A Delsarte–Yudin test of the stabilizer states of 2 qutrits as a ground state of exp(−2r²) on ℂP⁸

N = 360 pure states of a system with 9 levels act as classical particles. Unit vectors x and y have the distance r = √(1 − |⟨x,y⟩|²). The energy E sums exp(−2r²) over all 64620 pairs, and E₀ is its minimum. The candidate is all stabilizer states of 2 systems with 3 levels each.

Bounds are rounded outwards (lower ones down, upper ones up). Unlike other decimals, differences from a bound (also as percentages) use its printed value.

A Lagrangian subspace of GF(3)⁴ meets 1, 12, 27 such subspaces in codimension k = 0, 1, 2. Each carries a basis, of which 3^k states have the squared overlap 3^(−k) with a given state, and the rest none.

With t = |⟨x,y⟩|², a pair has f(t) = exp(2t − 2). The zonal polynomials of ℂP⁸ are P₁ = (9t − 1)/8, P₂ = (55t² − 20t + 1)/36, P₃ = (286t³ − 198t² + 33t − 1)/120, P₄ = (1365t⁴ − 1456t³ + 468t² − 48t + 1)/330, … Decimals are calculated from unrounded values, and then rounded.
t | partners n | f | P₁ | P₂ | P₃ | P₄
0 | 80 | 0.1353353 | −1/8 | 1/36 | −1/120 | 1/330
1/9 | 243 | 0.1690133 | 0 | −11/729 | 56/10935 | −377/360855
1/3 | 36 | 0.2635971 | 1/4 | 1/81 | −19/1620 | −1/4455
So E/N = ½ Σ n f = 30.69328. The candidate's structure factors S_k = 1 + Σ n P_k are S₁ = 0, S₂ = 0, S₃ = 52/45, S₄ = 1456/1485, so it's a 2-design. Any configuration's S_k are sums of squares, and for h = Σ c_k P_k,
2E/N = 360c₀ − h(1) + Σ n (f − h) + Σ_(k≥1) c_k S_k.
A bound needs h ≤ f and c₁, c₂, … ≥ 0.

Interpolating f at its own 0, 1/9, 1/9, 1/3, 1/3 gives Newton coefficients 0.1353353, 0.3031023, 0.3143191, 0.2396505, 0.1295135, and h = 0.1727305 + 0.355306 P₁ + 0.2877323 P₂ + 0.1283271 P₃ + 0.03131097 P₄. It proves E₀/N ≥ 30.6037, and misses the candidate by (c₃S₃ + c₄S₄)/2 ≈ 0.090.

In an ideal 2-design, the 359 partners would have Σt = 39, Σt² = 7. Radau quadrature puts them at 0 and the root of 39t − 7, with weights 141.71, 217.29. The divided differences of f at 0, 7/39, 7/39 are
order 0: 0.1353353, 0.1937812, 0.1937812
order 1: 0.3256272, 0.3875624
order 2: 0.3450675
Newton's products expand as
t = 1/9 + (8/9) P₁
t(t − 7/39) = 4/1755 + (632/3861) P₁ + (36/55) P₂
So h = 0.1723026 + 0.3459299 P₁ + 0.2258623 P₂. The slack f − h = t(t − 7/39)² f⁽³⁾(ξ)/6 is nonnegative, like every derivative of f. Hence E₀/N ≥ (360c₀ − h(1))/2 ≈ (360 × 0.1723026 − 0.744095)/2, and
30.6424 ≤ E₀/N ≤ 30.6933.

These bounds differ by 0.0509, which is 16% of the 0.312 saved over random positions. Of the slack, 28.4% comes from t = 1/9 and 71.6% from t = 1/3.

Lower degrees give 30.18 (degree 1, contacts at 0.109).